The vorticity at which a superconducting disc nucleates in a non-uniform field

The linearized Ginzburg–Landau operator H = (−i∇ − A)² − 6r² acts on the continuum disc r < 1, with ∂ψ/∂r = 0 at r = 1. The field is B = 12r², so A_φ = 3r³. Which angular factor e^(imφ) has the lowest level E, and what is E?

Bounds are rounded outwards (lower ones down, upper ones up). Gaps come from the printed numbers.

The enclosed flux is Φ = 3r⁴ quanta, and sector m has the potential (m − Φ)²/r² − 6r². Since 0 ≤ Φ ≤ 3, any m < 0 or m > 3 has a higher potential everywhere than the nearer of those two, and can't be lowest. Put x = r² and write the radial function as r^|m| f(x). For f > 0 obeying the boundary conditions, a sector's lowest level lies within the range of Hf/f (Barta). When its numerator and denominator are expanded in x^j(1 − x)^(n − j), with n the larger degree, Hf/f is a weighted mean of the ratios of their coefficients. Numerical solutions suggest separating the sectors at −0.84.

m = 1: Hf = −4x f″ − 8f′ − (12x − 9x³)f, with f′(1) = −½f(1).
  f = 16 + 2x − 8x² − x³ + 4x⁴ − x⁵, f′ = 2 − 16x − 3x² + 16x³ − 5x⁴,
  Hf/f = (−16 + 24x² − 80x³ + 150x⁴ − 120x⁵ + 3x⁶ + 36x⁷ − 9x⁸)/(16 + 2x − 8x² − x³ + 4x⁴ − x⁵).
The ratios are −16/16 ≈ −1.00, −128/130 ≈ −0.98, −424/454 ≈ −0.93, −832/889 ≈ −0.94, −1010/1069 ≈ −0.94, −736/811 ≈ −0.91, −345/381 ≈ −0.91, −102/102 ≈ −1.00, −12/12 ≈ −1.00, all below −0.84.

m = 0: Hf = −4x f″ − 4f′ − (6x − 9x³)f, with f′(1) = 0.
  f = 24 + 5x − 10x² + x³ + 3x⁴, f′ = 5 − 20x + 3x² + 12x³,
  Hf/f = (−20 + 16x − 66x² + 84x³ + 39x⁴ − 108x⁵ + 9x⁶ + 27x⁷)/(24 + 5x − 10x² + x³ + 3x⁴).
The ratios are −20/24 ≈ −0.833, −124/173 ≈ −0.717, −390/524 ≈ −0.744, −706/866 ≈ −0.815, −665/847 ≈ −0.785, −327/494 ≈ −0.662, −128/161 ≈ −0.795, −19/23 ≈ −0.826, all above −0.84.

m = 2: Hf = −4x f″ − 12f′ − (18x − 9x³)f, with f′(1) = −f(1).
  f = 9 − 7x² + 3x³, f′ = −14x + 9x²,
  Hf/f = (62x − 180x² + 207x³ − 54x⁴ − 63x⁵ + 27x⁶)/(9 − 7x² + 3x³).
The ratios are 0/9 ≈ 0.00, 62/54 ≈ 1.15, 130/128 ≈ 1.02, 107/155 ≈ 0.69, 107/102 ≈ 1.05, 40/35 ≈ 1.14, −1/5 ≈ −0.20, all above −0.84.

m = 3: Hf = −4x f″ − 16f′ − (24x − 9x³)f, with f′(1) = −(3/2)f(1).
  f = 5 − 3x, f′ = −3,
  Hf/f = (48 − 120x + 72x² + 45x³ − 27x⁴)/(5 − 3x).
The ratios are 48/5 ≈ 9.60, 72/17 ≈ 4.24, 0/21 ≈ 0.00, 21/11 ≈ 1.91, 18/2 ≈ 9.00, all above −0.84.

So the ground state has m = 1. Polynomials fitted to flatten Hf/f about the numerical energies, checked exactly, for it and for m = 0, which lies about 0.181 higher:
degree | E ≥ | E ≤ | m = 0 level ≥ | ≤ | E's gap/splitting | seconds
3 | −1.17 | −0.74 | −1.03 | −0.52 | 2.4 | 0.01
4 | −1.02 | −0.89 | −0.789 | −0.756 | 0.72 | 0.01
6 | −0.9547 | −0.9505 | −0.7740 | −0.7695 | 0.023 | 0.01
8 | −0.952633 | −0.952585 | −0.7717594 | −0.7717500 | 2.7e-4 | 0.03
11 | −0.952609193 | −0.952609164 | −0.771754718 | −0.771754691 | 1.6e-7 | 0.04

The candidate sectors' lowest levels are about −0.772 (m = 0), −0.953 (m = 1), 0.707 (m = 2) and 4.398 (m = 3). The commutator bound H ≥ B − 6r² would claim 0, which is false here: it omits a boundary term.

The lowest sector as B is scaled:
factor | m | lower | upper
0.3 | 0 | −2.9386 | −2.9385
0.55 | 0 | −2.3926 | −2.3925
0.85 | 0 | −1.3852 | −1.3851
1 | 1 | −0.9527 | −0.9526
1.1 | 1 | −0.6748 | −0.6747